Bottom of the lowest band, from local energies, in a hexagonal lattice with plane group p6

A particle in the infinite continuum has H = −∇² + V, where

V = 2.5 C₁ + 2 C₂
C₁ = cos 2x + cos 2y + cos(2x − 2y)
C₂ = cos(3x − y) + cos(2x − 3y) + cos(x + 2y)

The coordinates are the phases bᵢ·r of the cell's reciprocal basis, so ∇² = ∂x² + ∂x∂y + ∂y², with energies in units of ħ²b₁²/2m. Reciprocal vectors G = (h, j) have integer entries, and |G|² = h² + hj + j². Bound the least energy E₀, which is measured from V's mean.

Bounds are rounded outwards (lower ones down, upper ones up). Percentages come from the printed numbers.

Term by term V ≥ −(2.5×3 + 2×3) = −13.5, and subdividing the cell proves V ≥ v = −6.76. To improve on E₀ ≥ −6.76, write H = (∇ + ∇S)†·(∇ + ∇S) + ε, with S real and periodic. Here ε = V + ∇²S − |∇S|² is the local energy of exp(−S). The first term is nonnegative and annihilates exp(−S), so min ε ≤ E₀ ≤ max ε (Barta).

Build S from C₁ and C₂. Each symmetrized wave C below has −∇²C = tC, so its coefficient in ∇Cᵢ·∇Cⱼ is that in CᵢCⱼ times (tᵢ + tⱼ − t)/2.

wave | t | size at most
C₁ | 4 | 3
C₂ | 7 | 3
C₃ = cos x + cos y + cos(x − y) | 1 | 3
C₄ = cos(2x − y) + cos(x − 2y) + cos(x + y) | 3 | 3
C₅ = cos 3x + cos 3y + cos(3x − 3y) | 9 | 3
C₆ = cos(4x − 2y) + cos(2x − 4y) + cos(2x + 2y) | 12 | 3
C₇ = cos(4x − 3y) + cos(3x + y) + cos(x − 4y) | 13 | 3
C₈ = cos 4x + cos 4y + cos(4x − 4y) | 16 | 3
C₉ = cos(5x − 3y) + cos(3x + 2y) + cos(2x − 5y) | 19 | 3
C₁₀ = cos(5x − y) + cos(4x − 5y) + cos(x + 4y) | 21 | 3
C₁₁ = cos(5x − 4y) + cos(4x + y) + cos(x − 5y) | 21 | 3
C₁₂ = cos(6x − 2y) + cos(4x − 6y) + cos(2x + 4y) | 28 | 3

C₁² = 3/2 + C₁ + C₆ + (1/2) C₈, so |∇C₁|² = 6 + 2 C₁ − 2 C₆ − 2 C₈
C₁C₂ = (1/2) C₃ + (1/2) C₄ + (1/2) C₅ + (1/2) C₇ + (1/2) C₉ + (1/2) C₁₀, so ∇C₁·∇C₂ = (5/2) C₃ + 2 C₄ + (1/2) C₅ − (1/2) C₇ − 2 C₉ − (5/2) C₁₀
C₂² = 3/2 + C₂ + C₁₁ + (1/2) C₁₂, so |∇C₂|² = 21/2 + (7/2) C₂ − (7/2) C₁₁ − (7/2) C₁₂

For S = s₁C₁ + s₂C₂, ε has mean −6 s₁² − 10.5 s₂², and its terms include C₁ times 2.5 − 4 s₁ − 2 s₁² and C₂ times 2 − 7 s₂ − 3.5 s₂².

The coefficients 0.625 and 2/7 would make ∇²S cancel V. Tuned for a term-by-term estimate, S = 0.25 C₂ gives
ε = −0.65625 + 2.5 C₁ + 0.03125 C₂ + 0.21875 C₁₁ + 0.21875 C₁₂.
The waves add up to at most 8.907 in size, so E₀ ≥ −9.57, which is no better than v.

Tuned for the true minimum, S = 0.32 C₁ + 0.19 C₂ gives
ε = −0.99345 + 1.0152 C₁ + 0.54365 C₂ − 0.304 C₃ − 0.2432 C₄ − 0.0608 C₅ + 0.2048 C₆ + 0.0608 C₇ + 0.2048 C₈ + 0.2432 C₉ + 0.304 C₁₀ + 0.12635 C₁₁ + 0.12635 C₁₂.
Subdivision proves −2.94 ≤ ε ≤ 5.7 everywhere.

Since min ε is concave in S, it can be maximized numerically, and then proved by subdivision. The listed waves join S in order of their terms' sizes in the last ε above. The shortfall is measured from the upper end of −1.9640 ≤ E₀ ≤ −1.9639, which Ritz's method and a Schur complement give in 453 fully symmetric functions (the ground state is positive, so it has that symmetry).

waves in S | rounded coefficients of C₁, C₂ | E₀ ≥ | relative shortfall | time
C₁ and C₂ | 0.32, 0.19 | −2.934 | 49% | 24 ms
+ C₃, C₁₀ | 0.37, 0.20 | −2.883 | 47% | 65 ms
+ C₄, C₆, C₉ | 0.35, 0.20 | −2.377 | 21% | 88 ms
+ C₅, C₇, C₈, C₁₁, C₁₂ | 0.42, 0.21 | −2.172 | 11% | 0.2 s
+ 12 more from the previous row's ε | 0.43, 0.22 | −2.030 | 3.4% | 1.0 s
+ 24 more from the previous row's ε | 0.45, 0.23 | −1.983 | 0.97% | 3.7 s

Add one wave to C₁ and C₂ and optimize again, for six of the ten others. C₄ with a rounded coefficient of −0.057 gives E₀ ≥ −2.759 (removing 18% of the shortfall), C₈ with 0.011 gives −2.868 (6.8%), C₉ with 0.010 gives −2.768 (17%) and C₁₀ with 0.0039 gives −2.906 (2.9%). C₃ and C₆ each remove little or nothing.

Second-order perturbation theory gives −2.5²×(3/2)/4 − 2²×(3/2)/7 ≈ −3.201, which is provably too low, by about 63% of |E₀|.